Band bottom of a body-centred tetragonal array of quantum dots with space group I4/mmm

A particle in the infinite continuum has H = −∇²/(4π²) + V. The cell is spanned by perpendicular vectors of lengths 1, 1 and 1.25, with the extra translation (1/2, 1/2, 1/2). With centres in fractional coordinates, V = −0.3 in a cube of side 0.62 (parallel to the axes) centred at (0, 0, 1/2); and V = 0 elsewhere. Bound its least energy E₀.

Bounds are rounded outwards (lower ones down, upper ones up), and each term in a sum's upper bound is rounded up. Percentage widths come from the printed numbers.

The cubes fill f = 2×0.62³/1.25 ≈ 0.3813248 of the cell. So ⟨V⟩ ≈ −0.1143974, its variance is σ² ≈ 0.021232, and −0.3 ≤ E₀ ≤ −0.11439. Wave vectors are listed in the reciprocal basis, so exp(2πi G·r) is periodic for integers G = (h, j, l) with h + j + l even, and |G|² = h² + j² + 0.64l². The ground state is periodic, and every wave but the constant has kinetic energy t = |G|² ≥ 1.64. Temple's bound is ⟨V⟩ − σ²/(1.64 − 0.3 − ⟨V⟩) ≥ −0.1290. Capping all those t at 1.64 lowers H to 1.64 + V minus 1.64 times the projector on the constant. So E is a lower bound if 1.64 + V − E is positive, with harmonic mean at least 1.64. At E = −0.12782 that mean is 1/(0.3813248/1.46782 + 0.6186752/1.76782) ≈ 1.640003.

The Fourier coefficients are V(G) = V f F S, where F is the product of sin x/x at x = π × side × each Cartesian component of G, and S is the mean of exp(−2πi G·r) over the centres. Let w sum |V(G)|² over a set of equivalent G, so that by Parseval the w total σ². Off the constant, H ≥ t − 0.3, so by the Schur complement any E below 1.34 with Σ w/(t − 0.3 − E) ≤ ⟨V⟩ − E is a lower bound. Try E = −0.124, with F and w calculated from unrounded values:

G | count | t | F | S | w | w/(t − 0.176) ≤
(1, 0, 1) | 8 | 1.64 | 0.306 | −1 | 0.0098235 | 0.006711
(1, 1, 0) | 4 | 2 | 0.228 | 1 | 0.002718 | 0.001491
(0, 0, 2) | 2 | 2.56 | 0.008 | 1 | 1.70×10⁻⁶ | 0.000001
(2, 0, 0) | 4 | 4 | −0.176 | 1 | 0.001616 | 0.000423
(1, 1, 2) | 8 | 4.56 | 0.002 | 1 | 3.53×10⁻⁷ | 0.000001
(2, 1, 1) | 16 | 5.64 | −0.054 | −1 | 0.000607 | 0.000112
(2, 0, 2) | 8 | 6.56 | −0.001 | 1 | 2.10×10⁻⁷ | 0.000001
(1, 0, 3) | 8 | 6.76 | −0.102 | −1 | 0.001090 | 0.000166

The remaining 0.0053752, or 25% of σ², has t ≥ 8 and adds at most 0.000688. The total, 0.009594, is under ⟨V⟩ − E ≥ 0.009602, so E₀ ≥ −0.124, which beats −0.12782.

Now keep all waves below t = Λ, and write [g] for a function's matrix in them. Schur's bound subtracts ([V²] − [V]²)/(Λ − 0.3 − E) from [V]. Capping the kinetic energy at Λ replaces [V] by [1/(Λ + V − E)]⁻¹ − Λ + E, since a positive g is at least [1/g]⁻¹. Either way, E is a lower bound if t plus that matrix has no eigenvalue below E.

waves | Λ | Ritz (upper) | Schur | capped | width/(⟨V⟩ − E₀) | time
1 | 1.64 | −0.114 | −0.129 | −0.128 | 165% | 3 ms
15 | 4 | −0.1220 | −0.1244 | −0.1243 | 27% | 5 ms
59 | 8 | −0.12270 | −0.12342 | −0.12340 | 8.2% | 11 ms
161 | 16 | −0.12276 | −0.12308 | −0.12308 | 3.8% | 43 ms
395 | 29 | −0.12286 | −0.12298 | −0.12298 | 1.4% | 0.3 s
1001 | 52.8 | −0.122892 | −0.122936 | −0.122936 | 0.52% | 3.0 s

So −0.122936 ≤ E₀ ≤ −0.122892. The table's percentages take ⟨V⟩ − E₀ as 0.0084946. From 161 waves on, the width falls about as Λ^−1.7. The Ritz state has kinetic energy 0.0088, and 44% of its weight in the cubes, which fill 38%.

Second-order perturbation theory has Σw/t ≈ 0.005990 + 0.001359 + 0.000001 + 0.000404 + 8×10⁻⁸ + 0.000108 + 3×10⁻⁸ + 0.000161, plus at most 0.000672. Its energy, in [−0.12310, −0.12242], isn't placed on either side of E₀ by these bounds.

At other strengths:

V scaled by | ⟨V⟩ | capped, one wave | E₀ from 395 waves
−1 | 0.11440 | 0.10207 | [0.10644, 0.10655]
0.25 | −0.02860 | −0.02942 | [−0.029123, −0.029115]
1 | −0.11440 | −0.12782 | [−0.12298, −0.12286]
4 | −0.45759 | −0.67379 | [−0.6030, −0.6012]